Raising a lower bound a few operators at a time: 6 electrons in 5 orbitals of formyl fluoride with its C–H bond stretched to 1.95 Å

Formyl fluoride (CHFO, SMILES O=CF), with its C–H bond stretched from 1.10 to 1.95 Å. Bond lengths in Å: O–C 1.17. We keep 6 electrons in 5 localized RHF/def2-SVP orbitals, and freeze the other 18. Filled in the mean field: 1 = p(F), 2 = π(O–C), 3 = σ(C–H). Empty: 4 = σ*(C–H), 5 = π*(O–C).

Let a_p and b_p remove an up and a down electron from orbital p, and E_pq = a_p†a_q + b_p†b_q. Then H = Σ h_pq E_pq + ½ Σ (pq|rs) (E_pq E_rs − δ_qr E_ps) is defined by these rounded integrals, with h_pq = h_qp and (pq|rs) = (qp|rs) = (rs|pq). Any others are set to zero. That can drop small repulsion integrals. With that and the rounding, this H is only a model of the active space. Energies are in millihartree.
h11 = −2665, h22 = −2370, h33 = −2211, h44 = −1933, h55 = −2134, h12 = −67, h15 = −15, h25 = 132, h34 = −347
(11|11) = 865, (11|22) = 272, (11|33) = 270, (11|44) = 285, (11|55) = 357, (22|22) = 620, (22|33) = 306, (22|44) = 316, (22|55) = 528, (33|33) = 509, (33|44) = 484, (33|55) = 384, (44|44) = 500, (44|55) = 379, (55|55) = 561
(12|12) = 5, (13|13) = 2, (14|14) = 3, (15|15) = 38, (23|23) = 10, (24|24) = 8, (25|25) = 148, (34|34) = 160, (35|35) = 33, (45|45) = 25
(11|12) = −3, (11|15) = 118, (11|25) = −54, (11|34) = 67, (22|12) = −13, (22|15) = −43, (22|25) = 101, (22|34) = 90, (33|12) = 13, (33|15) = −23, (33|25) = −73, (33|34) = 41, (44|12) = 9, (44|15) = −17, (44|25) = −54, (44|34) = 4, (55|12) = 6, (55|15) = −37, (55|25) = −17, (55|34) = 131
(12|15) = −4, (12|25) = −23, (12|34) = 7, (13|23) = 3, (13|24) = 2, (13|35) = −6, (13|45) = −5, (14|23) = 2, (14|35) = −4, (14|45) = −3, (15|25) = −2, (15|34) = −12, (23|24) = 7, (23|35) = −17, (23|45) = −14, (24|35) = −13, (24|45) = −10, (25|34) = −38, (35|45) = 27

E₀ is the lowest energy of this finite-basis H for 6 electrons with total spin 0. ⟨H⟩ is linear in the moments γ_pq = ⟨E_pq⟩ and Γ(pq|rs) = ⟨E_pq E_rs⟩ − δ_qr γ_ps, the spin-free one- and two-electron reduced density matrices (RDMs). As H is real, we can take the state to be real, with γ_pq = γ_qp and Γ(pq|rs) = Γ(rs|pq) = Γ(qp|sr). Minimizing ⟨H⟩ over all values of the moments that meet a chosen set of necessary conditions is a semidefinite program, and gives a lower bound (the variational 2-RDM method, or bootstrap).

Our operators are the excitations E_pq, the triplet excitations M_pq = √6 b_p†a_q, the singlet pairs S_pq = b_q a_p + b_p a_q, the triplet pairs T_pq = √6 a_q a_p, the hole pairs S† and T†, and c_p = √2 a_p and c†. The square roots only clear fractions. Averaging a state over all directions of its spin leaves γ and Γ unchanged, so we always do so, for trial states too. Then γ and Γ determine the averages of our operators' products. Normal ordering gives
⟨E_pq†E_rs⟩ = δ_pr γ_qs + Γ(qp|rs)
⟨M_pq†M_rs⟩ = 3δ_pr γ_qs − Γ(qp|rs) − 2Γ(qs|rp)
⟨T_pq†T_rs⟩ = Γ(pr|qs) − Γ(ps|qr)
For holes, add 2δ_pq w_rs + 2δ_rs w_pq − δ_ps w_rq − δ_rq w_ps to each Γ(pq|rs), where w = δ − γ.

The N-representability conditions that we impose are:
- Sum rules, two for the number of electrons and one for the total spin: Σ γ_pp = 6, Σ_r Γ(pq|rr) = 5γ_pq and Σ_r Γ(pr|rq) = −γ_pq.
- Box bounds: 0 ≤ γ_pp ≤ 2, 0 ≤ Γ(pp|qq) ≤ 4, and any other γ is within ±1 and Γ within ±2.
- ⟨A†A⟩ ≥ 0 for each single operator A above.
- The square O†O has ⟨O†O⟩ ≥ 0 for every real combination O of the operators in a chosen basis, so that their moment matrix ⟨A†B⟩ is positive semidefinite. It has a block for each type of operator, and the constant 1 counts as type E. Complete blocks give the P (S, T), Q (S†, T†) and G (E, M) conditions.

This H is small enough to diagonalize, so we do that first. To make a trial state, we take the main kets of the exact lowest state, and optimize and round their amplitudes. This trial state, which we don't normalize, gives an upper bound. In its kets, pq creates the singlet pair a_p†b_q† + a_q†b_p†, and pp creates a_p†b_p†.
ψ = 100|11 22 33⟩ − 23|11 22 44⟩ − 16|11 33 55⟩ − 4|11 23 45⟩ − 4|11 25 33⟩ + 4|11 44 55⟩ − 2|11 22 34⟩ − 2|11 22 55⟩ − 2|22 33 55⟩ + |11 25 44⟩ + |11 34 55⟩
Its energy is U ≈ −9206.702, and its correlation energy, counted from its first ket, is 67. The orbitals hold 2.00, 1.94, 1.89, 0.11 and 0.06 electrons. By the gap we mean U minus the lower bound, and by a gain or loss a rise or fall of the lower bound. We also solve with complete blocks beforehand, and use that bound and E₀ to judge our progress and decide when to stop.

We start from 25 operators, and add 16 by a quick search that, after each solve, takes the candidate with the highest estimated gain per operator. That gives this basis:
Complete blocks: S, T
Block E: E25, E34, E43, E52
Block S†: S11†, S12†, S15†, S22†, S25†, S33†, S44†, S55†
Block T†: T13†, T14†, T23†, T24†
The bound is then −9258.0.

At each step we look for single operators or small groups that would rule out the current minimizer, and shortlist them, mainly by cheap estimates that use ψ. We try each candidate by solving again, and keep the one that raises the bound most per operator. Those that we show or work through are picked afterwards: the winner, and a sample that favours large gains and violations. Choices are made before rounding, and ties or very near ties are broken arbitrarily. Gains, losses and computed bounds follow from the rounded gaps, so a very small gain or loss shows as zero. Moments, matrix entries, weights and other diagnostics are each rounded from unrounded values, so they can disagree in the last digits, or show as zero when small. Numbers are computed in floating point unless they are called proved. Proved bounds are rounded outwards, and the windows between them come from the printed numbers, as do percentages. By the minimizer we mean the optimal moments, taken near their analytic centre if they aren't unique.

In tables, O combines the new operators, and perhaps some already in the basis, so that its square has a negative average at the minimizer.

Steps 1 to 7, showing only what we keep:
step | gap | add | O | ⟨O†O⟩ | in ψ | gain
1 | 51.3 | E15 | E15 − 0.3 E43 | −0.20 | 0.17 | 7.8
2 | 43.5 | E12 | E12 − E15 | −1.0 | <0.01 | 8.2
3 | 35.3 | S34† | S34† − 0.8 S33† | −0.71 | 0.17 | 6.9
4 | 28.41 | E11, E33 | E34 − 0.5 E11 + 0.5 E33 + 0.3 E43 | −0.21 | 0.064 | 9.11
5 | 19.30 | E44 | E15 + 0.6 E44 − 0.5 E11 + 0.5 E33 | −0.056 | 0.0035 | 2.01
6 | 17.29 | E55 | E34 + 0.5 E55 − 0.3 E44 + 0.2 E43 | −0.031 | 0.039 | 2.14
7 | 15.15 | T15†, T25† | T15† + T25† | −0.25 | 0.009 | 2.71

The dual solution is a certificate: it writes ⟨H⟩ as the bound plus nonnegative terms, such as weighted squares. A term's slack is its value in ψ, so the slacks add up to the gap and show where the bound, or ψ, falls short. In a tight certificate, an operator's square can therefore have a large weight only if the operator nearly annihilates ψ. A certificate's split into squares isn't unique, so squares that we quote in different places can come from different splits. If a square averages to −v at the minimizer, forcing it up to zero should raise the bound by about kv²/2, where k is its stiffness. A new operator often gains more than that, since it allows other squares too. One extra solve gives the stiffness of every square: 1/k = gᵀ(∇²Φ)⁻¹g, where g is the gradient of that average with respect to the independent moments, and Φ = −μ Σ log det is the interior-point solver's barrier, summed over the blocks and scalar inequalities, at the central path's point with μ = gap/200.

Step 8. The gap is 12.44. We try 22 candidates, and show 10.
Slack in each block or other part of the certificate, leaving out any that rounds to zero: single operators 1.6, E 2.3, S 6.7, S† 1.0, T 0.4, T† 0.4.
(a) The minimizer has γ34 = −0.0395 (−0.033 in ψ; coefficient −694 in ⟨H⟩, counting every term with this moment), γ11 = 1.9960, γ33 = 1.89, γ44 = 0.1093, Γ(11|11) = 1.9946, Γ(11|34) = −0.0684, Γ(34|34) = −0.442 and Γ(34|43) = 0.0065. For O = E34 − 0.93 E11 + 0.24 E43 + 1.9,
⟨O†O⟩ = [γ44 + Γ(34|43)] + 0.8649[γ11 + Γ(11|11)] + 0.0576[γ33 + Γ(34|43)] + 3.61 − 2.3064Γ(11|34) + 0.48Γ(34|34) + 4.712γ34 − 3.534γ11 = 7.2865 (diagonal) − 7.2944 (cross terms) = −0.0079, against 0.0050 in ψ.
Adding the constant would give the enlarged matrix the lowest eigenvalue −0.0051, whose eigenvector's square has stiffness 17000, which suggests a gain of 0.22. It gains 0.88.
(b) The minimizer has Γ(22|44) = 0.10 (0.20 in ψ) and Γ(13|45) = 0.029 (0.000 in ψ; coefficient −10 in ⟨H⟩). For A = T14†, B = T24† and C = T35†,
⟨A†A⟩ = 6 − 3γ11 − 3γ44 + Γ(11|44) − Γ(14|41) = 0.008
⟨A†B⟩ = −3γ12 + Γ(12|44) − Γ(14|42) = −0.019, ⟨B†B⟩ = 6 − 3γ22 − 3γ44 + Γ(22|44) − Γ(24|42) = 0.09
⟨A†C⟩ = Γ(13|45) − Γ(15|43) = 0.044, ⟨B†C⟩ = Γ(23|45) − Γ(25|43) = 0.111, ⟨C†C⟩ = 6 − 3γ33 − 3γ55 + Γ(33|55) − Γ(35|53) = 0.17
So O = A + 0.7B − 0.6C has ⟨O†O⟩ = −0.059, against 0.12 in ψ.
Adding T35† would give eigenvalue −0.034 and stiffness 280, so we expect 0.16. It gains 0.33.
Gains from other candidates: E21 → 0.88; E22 → 0.88; M14 and M23 → 0.90; M33 and M44 → 0.32; M33 and M55 → 0.81; S13† and S24† → 0.98; T12† → 0.47; T34† → 0.01.
We keep the constant.

Step 9. The gap is 11.56. We try 22 candidates, and show 10.
The off-diagonal moments that lower the minimizer's energy most, relative to ψ, are Γ(25|25) = −0.37 (−0.31 in ψ; coefficient 148 in ⟨H⟩), Γ(24|35) = 0.28 (0.08 in ψ; coefficient −26 in ⟨H⟩) and Γ(22|25) = −0.097 (−0.079 in ψ; coefficient 202 in ⟨H⟩).
The minimizer has Γ(12|34) = −0.079 (0.00 in ψ; coefficient 14 in ⟨H⟩), γ11 = 2.00, γ33 = 1.89, γ44 = 0.106, Γ(12|21) = −1.91, Γ(12|43) = 0.02, Γ(34|34) = −0.44 and Γ(34|43) = 0.003. For O = E34 + 0.6 E21 + 0.2 E43,
⟨O†O⟩ = [γ44 + Γ(34|43)] + 0.36[γ11 + Γ(12|21)] + 0.04[γ33 + Γ(34|43)] + 1.2Γ(12|34) + 0.4Γ(34|34) + 0.24Γ(12|43) = 0.109 + 0.032 + 0.076 − 0.095 − 0.176 + 0.005 = −0.049, against 0.028 in ψ.
Adding E21 would give eigenvalue −0.043 and stiffness 420, so we expect 0.39. It gains 0.68.
Other candidates:
add | lowest eigenvector of the enlarged matrix | eigenvalue −v | eigenvector's square in ψ | k | kv²/2 | gain
M12, M33 | 0.7 M33 − 0.7 M12 | −0.056 | 0.012 | 84 | 0.13 | 0.04
M12, M34, M43 | 0.7 M12 + 0.7 M34 − 0.2 M43 | −0.070 | 0.012 | 38 | 0.09 | 0.17
M12, M44 | 0.7 M12 + 0.7 M44 | −0.051 | 0.011 | 83 | 0.11 | 0.03
M14, M23 | 0.7 M14 − 0.7 M23 | −0.23 | 0.071 | 27 | 0.71 | 0.65
M33, M44 | 0.8 M33 + 0.6 M44 | −0.0066 | 0.018 | 2400 | 0.05 | 0.19
M33, M55 | 0.8 M33 − 0.6 M55 | −0.020 | 0.023 | 350 | 0.07 | 0.48
S13†, S23† | 0.9 S13† + 0.4 S23† | −0.017 | 0.0023 | 380 | 0.05 | 0.04
S13†, S24† | 0.7 S13† + 0.7 S24† | −0.17 | 0.026 | 56 | 0.81 | 0.71
T35† | 0.8 T14† + 0.5 T24† − 0.4 T35† − 0.07 T13† + … | −0.035 | 0.063 | 250 | 0.15 | 0.39
We keep E21, which moves an electron from p(F) to π(O–C). Since E21 puts an electron into the nearly full π(O–C), it nearly annihilates ψ, and its square averages to only 0.059 there. The new certificate has E21 in the square of E34 − 0.63 E12 + 0.24 E43 + 0.13 E21 − 0.31 + …, with weight 66, and its cross terms with E21 supply 4.2 of the coefficient 14 of Γ(12|43) in ⟨H⟩.

Step 10. The gap is 10.88. We try 22 candidates, and show 9.
(a) The minimizer has Γ(13|32) = −0.027 (0.000 in ψ; coefficient 6 in ⟨H⟩), Γ(13|45) = 0.028 (0.000 in ψ; coefficient −10 in ⟨H⟩), Γ(45|54) = −0.05 (0.00 in ψ; coefficient 25 in ⟨H⟩), γ33 = 1.891, γ44 = 0.11, Γ(13|31) = −1.890, Γ(23|32) = −1.86 and Γ(23|45) = 0.048. For O = E13 + 0.9 E23 − 0.7 E54,
⟨O†O⟩ = [γ33 + Γ(13|31)] + 0.81[γ33 + Γ(23|32)] + 0.49[γ44 + Γ(45|54)] + 1.8Γ(13|32) − 1.4Γ(13|45) − 1.26Γ(23|45) = 0.001 + 0.025 + 0.029 − 0.049 − 0.039 − 0.060 = −0.093, against 0.034 in ψ.
Adding E13, E23 and E54 would give eigenvalue −0.043 and stiffness 280, so we expect 0.26. They gain 0.36, though none of them helps alone.
(b) The minimizer has Γ(24|35) = 0.26 (0.08 in ψ; coefficient −26 in ⟨H⟩) and Γ(25|25) = −0.37 (−0.31 in ψ; coefficient 148 in ⟨H⟩). For A = M25, B = M52 and C = M43,
⟨A†A⟩ = 3γ55 − 2Γ(22|55) − Γ(25|52) = 0.228
⟨A†B⟩ = −3Γ(25|25) = 1.11, ⟨B†B⟩ = 3γ22 − 2Γ(22|55) − Γ(25|52) = 5.73
⟨A†C⟩ = −2Γ(24|35) − Γ(25|34) = −0.62, ⟨B†C⟩ = −2Γ(23|45) − Γ(25|43) = −0.06, ⟨C†C⟩ = 3γ33 − 2Γ(33|44) − Γ(34|43) = 5.66
So O = A − 0.2B + 0.1C has ⟨O†O⟩ = −0.052, against 0.033 in ψ.
Adding M25, M43 and M52 would give eigenvalue −0.052 and stiffness 780, so we expect 1.1. They gain 1.34.
Gains from other candidates: M12 and M33 → 0.21; M12 and M44 → 0.18; M34, M43 and M52 → 1.31; S13†, S14† and S24† → 0.40; S13†, S23† and S45† → 0.56; S14† and S24† → 0.22; T35† → 0.30.
We keep M25, M43 and M52. To see why M25 and M52 go together, note that M25|11 33 55⟩ = −M52|11 22 33⟩. These kets have amplitudes −16 and 100 in ψ, so they cancel in M25 − 0.16 M52. Its square averages to 0.010 in ψ, against 0.16 for M25 alone. The new certificate has M52 in the square of M25 − 0.18 M52 + 0.07 M43, with weight 51, and its cross terms with M52 supply 55 of the coefficient 148 of Γ(25|25) in ⟨H⟩.

Step 11. The gap is 9.54. We try 22 candidates, and show 7.
(a) The minimizer has Γ(11|55) = 0.152 (0.120 in ψ) and Γ(14|35) = 0.10 (0.00 in ψ; coefficient −8 in ⟨H⟩). For A = M15, B = M25 and C = M43,
⟨A†A⟩ = 3γ55 − 2Γ(11|55) − Γ(15|51) = 0.010
⟨A†B⟩ = −2Γ(12|55) − Γ(15|52) = −0.024, ⟨B†B⟩ = 3γ55 − 2Γ(22|55) − Γ(25|52) = 0.21
⟨A†C⟩ = −2Γ(14|35) − Γ(15|34) = −0.24, ⟨B†C⟩ = −2Γ(24|35) − Γ(25|34) = −0.39, ⟨C†C⟩ = 3γ33 − 2Γ(33|44) − Γ(34|43) = 5.65
So O = A + 0.2B + 0.06C has ⟨O†O⟩ = −0.0090, against 0.023 in ψ.
Adding M15 would give eigenvalue −0.015 and stiffness 620, so we expect 0.07. It gains 0.13.
(b) The minimizer has Γ(13|45) = 0.05 (0.00 in ψ; coefficient −10 in ⟨H⟩) and Γ(14|42) = 0.04 (0.00 in ψ; coefficient 0 in ⟨H⟩). For A = T14†, B = T24† and C = T35†,
⟨A†A⟩ = 6 − 3γ11 − 3γ44 + Γ(11|44) − Γ(14|41) = 0.007
⟨A†B⟩ = −3γ12 + Γ(12|44) − Γ(14|42) = −0.023, ⟨B†B⟩ = 6 − 3γ22 − 3γ44 + Γ(22|44) − Γ(24|42) = 0.10
⟨A†C⟩ = Γ(13|45) − Γ(15|43) = 0.055, ⟨B†C⟩ = Γ(23|45) − Γ(25|43) = 0.13, ⟨C†C⟩ = 6 − 3γ33 − 3γ55 + Γ(33|55) − Γ(35|53) = 0.21
So O = A + 0.7B − 0.6C has ⟨O†O⟩ = −0.076, against 0.12 in ψ.
Adding T35† would give eigenvalue −0.042 and stiffness 350, so we expect 0.31. It gains 0.48.
Gains from other candidates: E13, E23 and E54 → 0.65; M12 and M33 → 0.78; M12 and M44 → 0.53; M34 → 0.29; T12† → 0.06.
We keep T35†, which puts a triplet pair into σ(C–H) and π*(O–C). The new certificate has T35† in the square of T14† + 0.25 T24† − 0.19 T35† − 0.09 T23† + …, with weight 32.

Step 12. The gap is 9.06. We try 22 candidates, and show 7.
add | eigenvector | −v | in ψ | k | kv²/2 | gain
E23, E45, E54 | 0.7 E23 − 0.6 E54 + 0.4 E45 | −0.033 | 0.030 | 390 | 0.21 | 0.03
M15, M34 | 0.6 M34 − 0.6 M15 − 0.5 M25 − 0.2 M43 + … | −0.086 | 0.015 | 90 | 0.33 | 0.55
M33 | 0.7 M33 + 0.7 M25 − 0.1 M52 + … | −0.032 | 0.011 | 440 | 0.23 | 0.40
M34 | 0.7 M34 − 0.7 M25 − 0.2 M43 + 0.2 M52 | −0.051 | 0.0087 | 180 | 0.23 | 0.32
S13†, S45† | S13† − 0.09 S45† | −0.015 | 0.014 | 1800 | 0.20 | 0.44
T34† | 0.7 T34† − 0.7 T15† − 0.09 T25† | −0.0037 | 0.0050 | 79 | <0.01 | 0.00
T45† | 0.6 T13† − 0.6 T24† + 0.4 T35† − 0.05 T45† + … | −0.012 | 0.061 | 650 | 0.05 | 0.19
We keep M33, which flips the spin in σ(C–H). The new certificate has M33 in the square of M33 + 0.13 M25 − 0.021 M52 + …, with weight 49, and its cross terms with M33 supply −21 of the coefficient −34 of Γ(23|35) in ⟨H⟩.

Step 13. The gap is 8.66. We try 22 candidates, and show 8.
Terms with most slack, taking at most one from each block: the square of S35 + 0.77 S45 − 0.31 S24 − 0.08 S23 + … with weight 38 has 2.2; the square of S33† + 0.9 S11† − 0.38 S12† + 0.28 S22† + … with weight 57 has 1.1.
Off the diagonal, the energy is lowered most by Γ(25|34) = 0.14 (0.07 in ψ; coefficient −76 in ⟨H⟩), Γ(25|25) = −0.339 (−0.311 in ψ; coefficient 148 in ⟨H⟩), Γ(11|15) = −0.014 (0.000 in ψ; coefficient 236 in ⟨H⟩) and Γ(35|35) = −0.13 (−0.04 in ψ; coefficient 33 in ⟨H⟩).
add | eigenvector | −v | in ψ | k | kv²/2 | gain
E13, E23, E54 | 0.7 E13 + 0.6 E23 − 0.5 E54 | −0.018 | 0.015 | 570 | 0.09 | 0.12
M15 | 0.8 M15 + 0.5 M25 + 0.2 M33 + 0.08 M43 + … | −0.039 | 0.030 | 410 | 0.31 | 0.48
M15, M34 | 0.6 M34 − 0.6 M15 − 0.5 M25 − 0.2 M43 + … | −0.10 | 0.017 | 98 | 0.49 | 0.67
M22 | 0.8 M33 + 0.6 M22 − 0.04 M25 + … | −0.036 | 0.0006 | 450 | 0.29 | 0.41
M34 | 0.7 M34 − 0.7 M25 − 0.2 M43 + 0.2 M52 + … | −0.065 | 0.0090 | 170 | 0.36 | 0.35
M44 | 0.8 M33 + 0.5 M44 + 0.3 M25 − 0.05 M52 + … | −0.0028 | 0.017 | 6700 | 0.03 | 0.06
S13†, S45† | S13† − 0.1 S45† | −0.020 | 0.019 | 1500 | 0.30 | 0.60
T45† | 0.8 T13† − 0.4 T14† − 0.3 T24† − 0.04 T45† + … | −0.0083 | 0.019 | 2500 | 0.09 | 0.18
We keep M15, which moves an electron from π*(O–C) to p(F) and flips its spin. Since M15 puts an electron into the nearly full p(F), it nearly annihilates ψ, and its square averages to only 0.0022 there. The new certificate has M15 in the square of M25 + 0.27 M15 − 0.17 M52 + 0.08 M43 + …, with weight 60, and its cross terms with M15 supply −4.9 of the coefficient −8 of Γ(14|35) in ⟨H⟩.

Step 14. The gap is 8.18. We try 22 candidates, and show 11.
(a) The minimizer has Γ(35|53) = −0.070 (−0.054 in ψ; coefficient 33 in ⟨H⟩), Γ(55|55) = 0.073 (0.052 in ψ), Γ(33|55) = 0.088 (0.107 in ψ), γ33 = 1.886, γ55 = 0.074 and Γ(33|33) = 1.885. For O = M33 − M55,
⟨O†O⟩ = [3γ33 − 3Γ(33|33)] + [3γ55 − 3Γ(55|55)] + 2[Γ(33|55) + 2Γ(35|53)] = 0.003 + 0.003 − 0.104 = −0.098, against 0.047 in ψ.
Adding M55 would give eigenvalue −0.057 and stiffness 300, so we expect 0.49. It gains 0.21.
(b) The minimizer has Γ(13|32) = −0.013 (0.000 in ψ; coefficient 6 in ⟨H⟩), γ22 = 1.929 (1.941 in ψ), Γ(12|33) = −0.011 (0.000 in ψ; coefficient 26 in ⟨H⟩), Γ(11|22) = 3.854 and Γ(12|21) = −1.924. For O = M12 − M33,
⟨O†O⟩ = [3γ22 − 2Γ(11|22) − Γ(12|21)] + [3γ33 − 3Γ(33|33)] + 2[Γ(12|33) + 2Γ(13|32)] = 0.003 + 0.003 − 0.074 = −0.068, against 0.023 in ψ.
Adding M12 would give eigenvalue −0.036 and stiffness 68, so we expect 0.04. It gains 0.06.
(c) The minimizer has Γ(15|34) = 0.05 (0.00 in ψ; coefficient −24 in ⟨H⟩) and Γ(15|51) = −0.071 (−0.060 in ψ; coefficient 38 in ⟨H⟩). For A = E15, B = E34, C = E43 and D = E51,
⟨A†A⟩ = γ55 + Γ(15|51) = 0.0028
⟨A†B⟩ = Γ(15|43) = −0.0096, ⟨B†B⟩ = γ44 + Γ(34|43) = 0.118
⟨A†C⟩ = Γ(15|34) = 0.0531, ⟨B†C⟩ = Γ(34|34) = −0.445, ⟨C†C⟩ = γ33 + Γ(34|43) = 1.89
⟨A†D⟩ = Γ(15|15) = −0.061, ⟨B†D⟩ = Γ(15|34) = 0.053, ⟨C†D⟩ = Γ(15|43) = −0.01, ⟨D†D⟩ = γ11 + Γ(15|51) = 1.93
So O = A − 0.3B − 0.1C + 0.04D has ⟨O†O⟩ = −0.0022, against 0.0032 in ψ.
Adding E51 would give eigenvalue −0.0037 and stiffness 31000, so we expect 0.21. It gains 0.40.
Gains from other candidates: E13, E23 and E54 → 0.18; M11 → 0.04; M14, M24 and M53 → 0.12; M21 → 0.05; M34 → 0.19; S13†, S23† and S45† → 0.36; T34† → 0.01; T45† → 0.04.
We keep E51, which moves an electron from p(F) to π*(O–C). Note that E15|22 33 55⟩ = E51|11 22 33⟩. These kets have amplitudes −2 and 100 in ψ, so they cancel in E15 + 0.02 E51. Its square averages to 0.000043 in ψ, against 0.00073 for E15 alone.

Step 15. The gap is 7.78. We try 22 candidates, and show 8.
add | eigenvector | −v | in ψ | k | kv²/2 | gain
M14, M24 | 0.9 M14 + 0.4 M24 | −0.019 | 0.0033 | 120 | 0.02 | 0.04
M14, M24, M53 | 0.8 M14 + 0.5 M24 + 0.05 M53 | −0.033 | 0.0081 | 85 | 0.05 | 0.07
M34 | 0.7 M34 − 0.6 M25 + 0.2 M15 − 0.2 M43 + … | −0.045 | 0.010 | 140 | 0.14 | 0.15
M44 | 0.8 M33 + 0.5 M44 − 0.3 M15 − 0.04 M25 + … | −0.0038 | 0.017 | 3900 | 0.03 | 0.09
M55 | 0.7 M55 − 0.7 M33 + 0.07 M15 + 0.03 M52 + … | −0.055 | 0.018 | 290 | 0.44 | 0.24
S13†, S23†, S45† | 0.7 S13† + 0.7 S23† − 0.1 S45† | −0.035 | 0.0091 | 150 | 0.09 | 0.17
S14†, S24† | 0.9 S14† − 0.5 S24† | −0.016 | 0.014 | 190 | 0.02 | 0.06
T12† | 0.7 T25† − 0.7 T12† + 0.1 T15† | −0.0020 | 0.0044 | 2000 | <0.01 | 0.01
We keep M55, which flips the spin in π*(O–C). The new certificate has M55 in the square of M55 + 0.67 M25 − 0.67 M33 + 0.25 M15 + …, with weight 10, and its cross terms with M55 supply 27 of the coefficient 33 of Γ(35|53) in ⟨H⟩.

Step 16. The gap is 7.54. We try 22 candidates, and show 6.
add | eigenvector | −v | in ψ | k | kv²/2 | gain
E23, E45, E54 | 0.7 E23 − 0.6 E54 + 0.3 E45 | −0.052 | 0.029 | 1500 | 2.0 | 1.32
E23, E54 | 0.8 E23 − 0.6 E54 | −0.044 | 0.026 | 1700 | 1.6 | 1.02
E32, E45, E54 | 0.8 E45 − 0.6 E32 − 0.3 E54 | −0.052 | 0.030 | 1600 | 2.2 | 1.27
M12, M34, M44 | 0.7 M12 + 0.4 M44 − 0.4 M34 − 0.4 M33 + … | −0.024 | 0.010 | 50 | 0.01 | 0.11
M51 | 0.7 M15 − 0.6 M25 − 0.2 M55 − 0.03 M51 + … | −0.0037 | 0.0051 | 5500 | 0.04 | 0.08
T45† | 0.7 T24† − 0.5 T35† + 0.4 T14† + 0.04 T45† + … | −0.0047 | 0.093 | 1900 | 0.02 | 0.06
We keep E23 and E54.

Step 17. The gap is 6.52. We try 25 candidates, and show 11.
Slack by part: single operators 0.2, E 2.3, M 1.2, S 1.3, S† 0.9, T 0.3, T† 0.3.
(a) The minimizer has Γ(24|35) = 0.12 (0.08 in ψ; coefficient −26 in ⟨H⟩) and Γ(25|34) = 0.12 (0.07 in ψ; coefficient −76 in ⟨H⟩). For A = M25, B = M34, C = M43 and D = M52,
⟨A†A⟩ = 3γ55 − 2Γ(22|55) − Γ(25|52) = 0.19
⟨A†B⟩ = −2Γ(23|45) − Γ(25|43) = −0.052, ⟨B†B⟩ = 3γ44 − 2Γ(33|44) − Γ(34|43) = 0.33
⟨A†C⟩ = −2Γ(24|35) − Γ(25|34) = −0.35, ⟨B†C⟩ = −3Γ(34|34) = 1.34, ⟨C†C⟩ = 3γ33 − 2Γ(33|44) − Γ(34|43) = 5.65
⟨A†D⟩ = −3Γ(25|25) = 0.99, ⟨B†D⟩ = −2Γ(24|35) − Γ(25|34) = −0.35, ⟨C†D⟩ = −2Γ(23|45) − Γ(25|43) = −0.05, ⟨D†D⟩ = 3γ22 − 2Γ(22|55) − Γ(25|52) = 5.77
So O = A − B + 0.3C − 0.2D has ⟨O†O⟩ = −0.18, against 0.009 in ψ.
Adding M34 would give eigenvalue −0.086 and stiffness 170, so we expect 0.63. It gains 0.66.
(b) The minimizer has Γ(45|54) = −0.038 (0.00 in ψ; coefficient 25 in ⟨H⟩), Γ(45|45) = 0.038 (0.008 in ψ; coefficient 25 in ⟨H⟩), Γ(23|32) = −1.856 (−1.831 in ψ; coefficient 10 in ⟨H⟩), γ33 = 1.887, γ44 = 0.113, γ55 = 0.071, Γ(23|45) = 0.048 and Γ(23|54) = 0.001. For O = E23 − 0.9 E54 + 0.8 E45,
⟨O†O⟩ = [γ33 + Γ(23|32)] + 0.81[γ44 + Γ(45|54)] + 0.64[γ55 + Γ(45|54)] − 1.8Γ(23|45) + 1.6Γ(23|54) − 1.44Γ(45|45) = 0.031 + 0.061 + 0.021 − 0.086 + 0.002 − 0.055 = −0.026, against 0.084 in ψ.
Adding E45 would give eigenvalue −0.011 and stiffness 2500, so we expect 0.15. It gains 0.30.
Gains from other candidates: E13 → 0.13; E14 → 0.02; E24 → 0.06; E32 → 0.25; E32 and E45 → 0.66; M12 → 0.08; M21 → 0.07; S13†, S23† and S45† → 0.24; T34† → 0.00.
We keep M34, which moves an electron from σ*(C–H) to σ(C–H) and flips its spin. Note that M34|11 22 44⟩ = −M43|11 22 33⟩. These kets have amplitudes −23 and 100 in ψ, so they cancel in M34 − 0.23 M43. Its square averages to 0.0094 in ψ, against 0.31 for M34 alone. The new certificate has M34 in the square of M55 − 0.83 M33 − 0.78 M34 + 0.25 M43 + …, with weight 8.1, and its cross terms with M34 supply 25 of the coefficient 54 of Γ(35|54) in ⟨H⟩.

Step 18. The gap is 5.86. We try 24 candidates, and show 9.
Terms with most slack: the square of E23 − 0.75 E54 with weight 30 has 1.2; the square of M55 − 0.9 M33 − 0.28 M25 − 0.24 M34 + … with weight 25 has 0.8; the square of S45 + 0.3 S35 − 0.11 S23 − 0.09 S24 + … with weight 41 has 0.5.
(a) The minimizer has Γ(13|32) = −0.029 (0.000 in ψ; coefficient 6 in ⟨H⟩), Γ(23|45) = 0.081 (0.056 in ψ; coefficient −28 in ⟨H⟩), Γ(13|45) = 0.018 (0.000 in ψ; coefficient −10 in ⟨H⟩), γ33 = 1.882, γ44 = 0.12, Γ(13|31) = −1.880, Γ(23|32) = −1.821 and Γ(45|54) = −0.01. For O = E13 + 0.8 E23 − 0.6 E54,
⟨O†O⟩ = [γ33 + Γ(13|31)] + 0.64[γ33 + Γ(23|32)] + 0.36[γ44 + Γ(45|54)] + 1.6Γ(13|32) − 1.2Γ(13|45) − 0.96Γ(23|45) = 0.002 + 0.039 + 0.040 − 0.046 − 0.022 − 0.078 = −0.065, against 0.026 in ψ.
Adding E13 would give eigenvalue −0.033 and stiffness 720, so we expect 0.39. It gains 0.28.
(b) The minimizer has Γ(14|42) = 0.026 (0.000 in ψ; coefficient 0 in ⟨H⟩), Γ(12|44) = 0.030 (0.000 in ψ; coefficient 18 in ⟨H⟩), Γ(44|44) = 0.116 (0.100 in ψ), γ22 = 1.934, γ44 = 0.117, Γ(11|22) = 3.864 and Γ(12|21) = −1.93. For O = M12 + M44,
⟨O†O⟩ = [3γ22 − 2Γ(11|22) − Γ(12|21)] + [3γ44 − 3Γ(44|44)] − 2[Γ(12|44) + 2Γ(14|42)] = 0.004 + 0.003 − 0.164 = −0.157, against 0.023 in ψ.
Adding M12 and M44 would give eigenvalue −0.12 and stiffness 36, so we expect 0.26. They gain 0.32, and separately they gain 0.13 and 0.21.
Gains from other candidates: E32 → 0.16; M11 → 0.04; M12 → 0.13; M22 → 0.19; M44 → 0.21; S13† and S23† → 0.13; S13†, S23† and S45† → 0.29.
We keep E13, which moves an electron from σ(C–H) to p(F).

Step 19. The gap is 5.58. We try 23 candidates, and show 10.
Off the diagonal, the energy is lowered most by Γ(11|34) = −0.086 (−0.065 in ψ; coefficient 134 in ⟨H⟩), Γ(22|34) = −0.073 (−0.059 in ψ; coefficient 180 in ⟨H⟩) and Γ(25|25) = −0.329 (−0.311 in ψ; coefficient 148 in ⟨H⟩).
add | eigenvector | −v | in ψ | k | kv²/2 | gain
E14 | 0.7 E14 + 0.5 E23 − 0.4 E54 − 0.3 E13 | −0.010 | 0.011 | 510 | 0.03 | 0.08
E32, E45 | 0.6 E23 + 0.5 E45 − 0.5 E54 − 0.4 E32 + … | −0.026 | 0.023 | 1200 | 0.41 | 0.55
E32, E45, E53 | 0.6 E23 + 0.5 E45 − 0.5 E54 − 0.4 E32 + … | −0.029 | 0.021 | 1200 | 0.50 | 0.69
E35 | 0.7 E23 − 0.5 E54 + 0.5 E35 + 0.2 E13 | −0.0036 | 0.019 | 37000 | 0.24 | 0.23
M12 | 0.7 M12 + 0.6 M33 − 0.3 M55 + 0.07 M15 + … | −0.023 | 0.010 | 440 | 0.12 | 0.23
M12, M22, M44 | 0.6 M44 − 0.5 M12 − 0.4 M22 − 0.4 M33 + … | −0.057 | 0.0027 | 230 | 0.37 | 0.48
M21 | 0.8 M34 − 0.5 M33 + 0.3 M55 − 0.2 M21 + … | −0.0058 | 0.014 | 600 | 0.01 | 0.05
M22 | 0.7 M22 + 0.7 M33 − 0.2 M55 − 0.1 M34 + … | −0.022 | 0.0016 | 1100 | 0.27 | 0.25
M44 | 0.7 M44 + 0.6 M55 − 0.2 M33 + 0.06 M25 + … | −0.023 | 0.0018 | 930 | 0.25 | 0.20
T34† | 0.9 T15† − 0.3 T34† + 0.1 T25† | −0.0012 | 0.0011 | 220 | <0.01 | 0.00
We keep E32 and E45.

Steps 20 and 21, showing only what we keep:
step | gap | add | O | ⟨O†O⟩ | in ψ | gain
20 | 5.03 | M22 | M22 + 0.8 M33 − 0.05 M52 | −0.032 | 0.0031 | 0.34
21 | 4.69 | M12 | M12 + 0.9 M33 | −0.046 | 0.019 | 0.18

With 27 operators added, the bound is −9211.21 and the gap is 4.51. We stop here, because little is left to gain in this way.

To judge what completing one block would gain, we can add up kv²/2 over the negative eigenvectors that it would have at the last minimizer:
block | lowest eigenvalue | Σ kv²/2 | gain
E | −0.011 | 0.07 | 0.38
M | −0.0068 | 0.04 | 0.17
S† | −0.0037 | 0.04 | 0.12
T† | −0.0083 | <0.01 | 0.05
Completing every block, which gives all of P, Q and G, would leave a gap of 3.80. Adding the T1 and T2 conditions as well, ⟨O†O + OO†⟩ ≥ 0 for every cubic O, would leave 0.581.

Call an orbital full if it holds over 1.5 electrons in ψ, empty if under 0.5, and otherwise half-full. This is what the bound loses when a whole class of operators is taken out of the basis, leaving aside the constant and any linear operators:
block | takes electrons from | puts them into | operators | loss
E | full | full | 7 | 5.24
E | empty | full | 3 | 55.6
E | full | empty | 3 | 53.8
E | empty | empty | 4 | 4.93
M | full | full | 3 | 1.91
M | empty | full | 3 | 4.54
M | full | empty | 2 | 4.69
M | empty | empty | 1 | 0.33
S | full, full | – | 6 | 3.28
S | empty, full | – | 6 | 4.76
S | empty, empty | – | 3 | 6.83
S† | – | full, full | 4 | 8.75
S† | – | empty, full | 3 | 5.07
S† | – | empty, empty | 2 | 3.48
T | full, full | – | 3 | 0.00
T | empty, full | – | 6 | 0.65
T | empty, empty | – | 1 | 0.00
T† | – | full, full | 2 | 0.23
T† | – | empty, full | 5 | 0.08

The sum-of-squares certificate for the conditions that we chose, rounded to rational numbers and verified in exact arithmetic, proves E₀ ≥ −9211.22. These are some of its main squares:
weight | operator | slack
169 | E34 − 0.43 E44 − 0.35 E33 + 0.88 + … | 0.46
143 | E33 + 0.97 E44 − 0.58 E25 − 2.91 + … | 0.31
59 | S55 + 0.2 S34 + 0.2 S44 + 0.16 S22 + … | 0.28
34 | M25 − 0.26 M55 + 0.25 M15 − 0.22 M22 + … | 0.19
30 | S33† + 0.39 S34† + 0.35 S22† + 0.22 S44† + … | 0.10
25 | M34 − 0.7 M55 − 0.29 M22 − 0.24 M43 + … | 0.34
The sum E33 + E44 counts the electrons in σ(C–H) and σ*(C–H) together, and that number fluctuates much less than its parts: its variance is 0.0015 in ψ, against 0.20 for E44 alone.

With the trial state, we have proved −9211.22 ≤ E₀ ≤ −9206.70, a window of 4.52, or 6.7% of ψ's correlation energy. Our earlier diagonalization gave E₀ ≈ −9207.26, so the lower bound is off by 3.96 and the upper by 0.56.